The dipole moment μ_y of methyl nitrite from density matrices under an energy cap

Methyl nitrite, CH₃NO₂, has the SMILES CON=O, whose order numbers its heavy atoms. The conformer taken has these (x, y, z) in Å and their images under x → −x: C1 (0, 0, −0.85), O2 (0, −0.63, 0.44), N3 (0, 0.37, 1.45), O4 (0, −0.13, 2.52), H on C1 (0.90, 0.61, −0.99), H on C1 (0, −0.82, −1.57). Ĥ is the Coulomb Hamiltonian of 6 electrons (26 more are frozen) in 8 orbitals: 12a′² 3a″² 13a′² of Hartree–Fock (RHF) in cc-pVDZ, and the lowest 5 of the 7 virtual combinations closest to the STO-3G space. Its rounded integrals define a finite-basis problem, not the continuum one. Energies are in mEh, with totals counted from E(RHF) = −243.681 Eh. The Fock levels are 12a′ −561 (32% on O2), 3a″ −473 (58% on O2), 13a′ −441 (42% on O4), 4a″ 154 (57% on N3), 14a′ 403 (48% on N3), 15a′ 516 (57% on C1), 5a″ 617 (51% on H) and 16a′ 618. Percentages are uncertified weights of orbitals on atoms (all H together) and, below, of vectors in excitations i → a of the RHF determinant (only the largest are listed).

ψ is the lowest of 606 ¹A′ states (in Cs), and A is the dipole moment μ_y, Σqy over all charges q, about the centre of nuclear charge (in D). Operators are projected on these states. Enclose ⟨A⟩ in ψ by semidefinite programs over the 583 elements of the one- and two-electron density matrices, given the electron number N, the spin S and an upper bound U on the energy. Bounds are rounded outwards. Widths are taken from the printed bounds; other table entries, intermediate steps and diagnostics use unrounded values.

The one-electron matrix of A has the rounded eigenvalues −2.35, −1.39, −1.16, −0.91, −0.05, 0.76, 1.24, 1.35, and the frozen electrons add −1.00. Filling the unrounded ones from either end with 3 pairs gives A₋ = −10.9 ≤ A ≤ A₊ = 5.8. Shell by shell, RHF gives −1.0008 (frozen electrons) + 2×0.5709 (12a′) + 2×0.7253 (3a″) − 2×0.2966 (13a′) ≈ 0.998. Every state has ⟨O†O⟩ ≥ 0 for O ~ aa (D), a†a† (Q) and a†a (G), and ⟨O†O + OO†⟩ ≥ 0 for aaa (T1) and a†aa (T2). For O ~ a†a that keep its spin and spatial symmetry, the eigenstate ψ also obeys 13 Brillouin equations ⟨[Ĥ, O]⟩ = 0 (B) and, being the lowest, stability, ⟨[O†, [Ĥ, O]]⟩ ≥ 0 (St). So ⟨A⟩ lies between the extremes of A over all density matrices that pass these tests and have ⟨Ĥ⟩ ≤ U; no gap is needed. With U = −28.01, from full CI, verified dual solutions give these intervals, whose widths are in units of 0.0271, the distance from RHF's 0.9985 to the uncertified true 1.0256:
conditions | largest block | seconds | energy ≥ | ⟨A⟩ | width
D and occupations ≤ 2 | 21 | 0.93 | −974 | [−6.6, 3.8] | 380
DQ | 21 | 1.1 | −153 | [−2.1, 2.6] | 170
DQG | 34 | 3.2 | −32.2 | [0.65, 1.36] | 26
DQG + B | 34 | 2.7 | −32.2 | [0.94, 1.07] | 4.8
DQG + T1 + T2 | 260 | 120 | −28.14 | [0.96, 1.09] | 4.8
DQG + T1 + T2 + B | 260 | 130 | −28.14 | [1.016, 1.033] | 0.63

B removes 82% of the DQG width. It cannot raise the energy bound, since the relaxed set is closed under orbital rotations. T1 and T2 take the distance from that bound to U from 4.19 to 0.13, for which a square-root law predicts a width of 0.71×√(0.13/4.19) ≈ 0.13; it is 0.13. Keeping occupations between 0 and 2, DQG + B gives [0.84, 1.09] without D, [0.93, 1.07] without Q and [−1.9, 1.4] without G.

On states of this N and S, with the squares O†O sorted by O's spin, the DQG certificates read, with rounded multipliers, A − 0.65 ⪰ 0.0436(U − Ĥ) + squares, whose mean in ψ includes 53% from singlet G, 15% from triplet D and 14% from singlet D; and 1.36 − A ⪰ 0.0410(U − Ĥ) + squares, whose mean in ψ includes 52% from singlet G, 17% from triplet D and 15% from triplet G. DQG's extreme one-electron density matrices (uncertified) differ most in:
element | of A | at the minimum | in ψ | at the maximum
13a′–14a′ | 1.02 | −0.007 | 0.056 | 0.124
3a″–5a″ | 1.24 | −0.068 | −0.004 | 0.056
13a′–15a′ | 0.46 | −0.013 | 0.016 | 0.049
12a′–14a′ | 0.39 | −0.062 | −0.031 | −0.008
The minimum has |⟨[Ĥ, O]⟩| = 120 for the rotation of 3a″ into 5a″, and a violated doublet T2 condition, led by a†(3a″) a(4a″) a(13a′). The maximum has |⟨[Ĥ, O]⟩| = 110 for the rotation of 3a″ into 5a″, and a violated doublet T2 condition, led by a†(3a″) a(4a″) a(13a′).

Looser caps give these intervals, beside the extremes over genuine states under the same cap:
cap U | all ¹A′ states (uncertified) | DQG | DQG + B | DQG + B + St
none | – | [−10.9, 5.8] | [−9.8, 2.0] | [−5.8, 1.7]
0 (RHF) | [0.1, 1.9] | [−0.1, 2.0] | [0.77, 1.14] | [0.77, 1.14]
−27.2 (CISD) | [0.87, 1.18] | [0.62, 1.39] | [0.93, 1.07] | [0.93, 1.07]
−28.01 (full CI) | [1.012, 1.039] | [0.65, 1.36] | [0.94, 1.07] | [0.94, 1.07]

Under the RHF and CISD caps, DQG + B gives a narrower interval than perfect knowledge of which density matrices belong to states would. With no cap, B and St leave 45% of DQG's interval, and B alone 71%. The RHF value, 0.9985, is first excluded by DQG + T1 + T2 + B, and that proves that correlation in this space raises ⟨A⟩ by 0.017 to 0.035 D. ⟨A⟩ is positive, as DQG is the first to prove.